Ground-state bootstrap of an anharmonic well in a magnetic field

A spinless particle of unit mass and charge moves in ℝ², with ħ = 1, in a uniform field B = 0.5 across the plane. H = ½(p − A)² + V, with A = ½B(−y, x) and
  V = x⁴ − 0.5y² + 0.25y⁴ + 0.25x³ − xy².
Bound the ground energy E₀ on both sides.

Bounds, including those on V and trial energies, are rounded outwards (lower ones down, upper ones up). Widths, growth factors and percentages come from the printed numbers, and keep two significant digits.

Expanded,
  H = 0.5p_x² + 0.5p_y² − 0.25xp_y + 0.25yp_x + x⁴ + 0.25y⁴ + 0.25x³ − xy² + 0.03125x² − 0.46875y².
Means are averaged over the symmetry y → −y with complex conjugation. The equations of motion are
  i[H, x] = p_x + 0.25y
  i[H, y] = p_y − 0.25x
  i[H, p_x] = 0.25p_y − 4x³ − 0.75x² + y² − 0.0625x
  i[H, p_y] = −0.25p_x − y³ + 2xy + 0.9375y
and stationarity gives
  O = y: ⟨p_y⟩ − 0.25⟨x⟩ = 0
  O = p_x: (4⟨p_y⟩ − 64⟨x³⟩ − 12⟨x²⟩ + 16⟨y²⟩ − ⟨x⟩)/16 = 0
  O = xy: ⟨xp_y⟩ + ⟨yp_x⟩ − 0.25⟨x²⟩ + 0.25⟨y²⟩ = 0
  O = xp_x: (16⟨p_x²⟩ + 4⟨xp_y⟩ + 4⟨yp_x⟩ − 64⟨x⁴⟩ − 12⟨x³⟩ + 16⟨xy²⟩ − ⟨x²⟩)/16 = 0
  O = yp_y: (16⟨p_y²⟩ − 4⟨xp_y⟩ − 4⟨yp_x⟩ − 16⟨y⁴⟩ + 32⟨xy²⟩ + 15⟨y²⟩)/16 = 0
No operator lowers the ground energy, so ⟨O†[H, O]⟩ ≥ 0:
  O = x − iy: −⟨xp_y⟩ + ⟨yp_x⟩ + 0.25⟨x²⟩ + 0.25⟨y²⟩ + 1 ≥ 0
  O = p_x + ip_y: (−4⟨p_x²⟩ − 4⟨p_y²⟩ + 64⟨x³p_y⟩ − 16⟨y³p_x⟩ + 12⟨x²p_y⟩ + 32⟨xyp_x⟩ − 16⟨y²p_y⟩ + ⟨xp_y⟩ + 15⟨yp_x⟩ + 96⟨x²⟩ + 24⟨y²⟩ − 4⟨x⟩ − 7)/16 ≥ 0
  O = p_x − ip_y: (4⟨p_x²⟩ + 4⟨p_y²⟩ − 64⟨x³p_y⟩ + 16⟨y³p_x⟩ − 12⟨x²p_y⟩ − 32⟨xyp_x⟩ + 16⟨y²p_y⟩ − ⟨xp_y⟩ − 15⟨yp_x⟩ + 96⟨x²⟩ + 24⟨y²⟩ − 4⟨x⟩ − 7)/16 ≥ 0
  O = p_x − ix: (−32⟨p_x²⟩ + 8⟨xp_y⟩ − 8⟨yp_x⟩ − 128⟨x⁴⟩ − 24⟨x³⟩ + 32⟨xy²⟩ + 190⟨x²⟩ + 24⟨x⟩ + 17)/32 ≥ 0
  O = p_y − iy: (−32⟨p_y²⟩ + 8⟨xp_y⟩ − 8⟨yp_x⟩ − 32⟨y⁴⟩ + 64⟨xy²⟩ + 78⟨y²⟩ − 32⟨x⟩ + 1)/32 ≥ 0
Products of x and p are Weyl-ordered.

The lowest Landau level and V ≥ −1.153, which a sum of squares proves, give E₀ ≥ −0.903. With mixed moments, H equals 0.16 + v†Gv, where the positive pivots of G's Gaussian elimination show that it is a sum of squares:
  v = (p_y, ip_x, y², x², iy, x, 1), G = [0.5, −0.111, 0, 0, −0.156, −0.125, 0; −0.111, 0.5, −0.252, 0.456, 0.125, 0.609, 0.023; 0, −0.252, 0.25, 0, −0.0479, −0.5, −0.268; 0, 0.456, 0, 1, 0.0866, 0.125, −0.527; −0.156, 0.125, −0.0479, 0.0866, 0.06725, 0.149, 0.0044; −0.125, 0.609, −0.5, 0.125, 0.149, 1.08525, 0.456; 0, 0.023, −0.268, −0.527, 0.0044, 0.456, 0.605], pivots ≈ 0.50, 0.48, 0.12, 0.061, 0.0014, 0.0076, 0.035
So E₀ ≥ 0.16.

By themselves, squares O†O with O above weight 2 add nothing, since their leading terms can't cancel. They count in the rows that impose both ⟨O†O⟩ ≥ 0 and ⟨O†[H, O]⟩ ≥ 0. The weights are 1 for x and y and 2 for each momentum. The table has the least and greatest ⟨H⟩ that the constraints allow, for all O up to a weight, from exactly checked semidefinite duals. The width between them is relative to E₀ − min V ≈ 1.87.

constraints | free moments | lower | upper | width | seconds
squares only | 16 | 0.20 | none | — | 0.02
both, weight 2 | 13 | 0.20 | 1.25 | 0.56 | 0.04
both, weight 3 | 27 | 0.698 | 0.88 | 0.097 | 0.1
both, weight 4 | 43 | 0.71841 | 0.742 | 0.013 | 0.5
both, weight 5 | 70 | 0.7187643 | 0.71893 | 8.9×10⁻⁵ | 3
both, weight 6 | 99 | 0.71876757 | 0.71876839 | 4.4×10⁻⁷ | 15

A trial state with 46 oscillator states a mode gives E₀ ≤ 0.71876764. With constraints left out at weight 4, each bound's distance from the opposite end of the best interval, [0.71876757, 0.71876764], grows by the factor in brackets:

restriction | lower | upper
momenta appear in no product | 0.672 (×130) | 1.24 (×22)
no product of two momenta | 0.7158 (×8.3) | 0.763 (×1.9)
no O above weight 2 mixes variables | 0.7119 (×19) | 0.85 (×5.6)
⟨O†[H, O]⟩ ≥ 0 only to weight 3, stationarity kept | 0.699 (×55) | 0.88 (×6.9)
⟨O†O⟩ only to weight 3 | 0.7090 (×27) | 0.810 (×3.9)

With ⟨H⟩ at most the trial state's energy, the constraints bound other means, beside uncertified values.

mean of | certified at weight 4 | an optimum with squares only
L = xp_y − yp_x | [0.1321, 0.1370] | 0.36
x² + y² | [1.312, 1.330] | 2.34
x | [0.2250, 0.2304] | 0.41
x² − y² | [−0.643, −0.627] | −1.44
(x² + y²)² | [3.257, 3.312] | 5.75

The trial states (x + iy)ᵐ exp(−(x² + y²)/4v) have energies
  m = 0: 0.25/v − 0.4375v + 3.75v² ≤ 1.021 at v = 0.34
  m = 1: 0.5/v − 0.25 − 0.875v + 11.25v² ≤ 2.167 at v = 0.29
At B = 0, weight 4 and a trial state put the ground energy in [0.69374, 0.69412], so the diamagnetic shift is in [0.024647, 0.025028]. Keeping the zero-field state adds B²⟨x² + y²⟩/8 ≈ 0.0413, which is 65% above the shift's upper bound. In other fields, at weight 4:

B | E₀ | ⟨xp_y − yp_x⟩
0.25 | [0.699, 0.724] | [0.062, 0.080]
0.75 | [0.748, 0.772] | [0.194, 0.243]
1 | [0.790, 0.814] | [0.266, 0.335]